The second S level of four bosons on a centre of charge 7, from its neighbours in Z

Four identical spinless bosons of unit mass and charge −1 move around a fixed charge Z = 7. In the continuum and in atomic units, H = Σᵢ(pᵢ²/2 − 7/rᵢ) + Σᵢ<ⱼ 1/rᵢⱼ. The sector S has L = 0 and even parity, with multiplets at E₁ ≤ E₂ ≤ …. Separate calculations give lower bounds on Y = E₁ + E₂ for two other values of the attracting charge Z, and for each two orthonormal trial states whose sums have kinetic energy at most T, ⟨Σ1/rᵢ⟩ at least A and repulsion at most B:
Z | Y ≥ | T | A | B
6 | −96.6200 | 96.6190 | 37.1828 | 29.8592
10 | −303.3465 | 303.3451 | 66.1806 | 55.1168
For Z = 7 it's also known that −74.0564 ≤ E₁ ≤ −74.0024.
What do these prove about E₂ at Z = 7, with no new integrals?

Bounds are rounded outwards (lower ones down, upper ones up), with square roots rounded up and Y/Z² down. Gaps come from the printed bounds.

E₂ isn't a minimum over states, but by Ky Fan's principle Y is a minimum over orthonormal pairs (in one component of each multiplet), so each row gives an upper bound T − 7A + B. Shrinking all lengths by s makes that s²T − s(7A − B), whose least value is −(7A − B)²/(4T).
From Z = 6: 7A − B = 230.4204, so Y ≤ −133.8014 as it stands, and Y ≤ −137.3786 at s ≈ 1.1924.
From Z = 10: 7A − B = 408.1474, so Y ≤ −104.8023 as it stands, and Y ≤ −137.2894 at s ≈ 0.6727.

Without repulsion the sector begins with 1s⁴ at −98; 1s³2s at −79.625, so Y ≥ −(29/8)Z² ≥ −177.625. Gaps below are measured from −137.3786, relative to the 40.2464 between these two.

1. In lengths 1/Z, H/Z² has a unit attracting charge and a positive repulsion of strength 1/Z. So Y/Z² can only rise as Z falls, and Y ≥ (7/10)² × (−303.3465) ≥ −148.6398, a gap of 28%.
2. A minimum of linear functions of Z is concave, and lies above its chords. As 7 = (3/4)·6 + (1/4)·10, Y ≥ (3/4)(−96.6200) + (1/4)(−303.3465) ≥ −148.3017, a gap of 27%. Even −(29/8)Z² alone would lose (29/8) × 1 × 3 = 10.9 to this chord, against the 10.9 lost here.
3. Likewise Y/Z² is concave in 1/Z. As 1/7 = (9/14)/6 + (5/14)/10, Y ≥ 49[(9/14)(−2.6838889) + (5/14)(−3.0334650)] ≥ −137.6282, a gap of 0.62%.
4. By the dilation above, √(−Y) is a maximum of the linear functions (ZA − B)/(2√T), so it's convex in Z. Then √(−Y) ≤ (3/4) × 9.829548 + (1/4) × 17.416846, and Y ≥ −137.5079, a gap of 0.32%.
5. Its slope never exceeds the limit √(29/8), so Z = 6 alone gives √(−Y) ≤ 9.829548 + 1 × 1.903944, and Y ≥ −137.6749, a gap of 0.74%.

Thus −137.5079 ≤ Y ≤ −137.3786, by step 4. Subtracting the opposite bounds on E₁ gives −63.5055 ≤ E₂ ≤ −63.3222, and E₂ − E₁ ≥ 10.4969. Uncertified, an interpolation of separate variational energies at Z = 4, 6, 10 and 18 gives Y ≈ −137.4263, and step 4 with those energies as inputs gives −137.5067. So of the gap of 0.1293, about 0.0477 is in the borrowed trial states, 0.0804 in the chord and 0.0012 in the given lower bounds.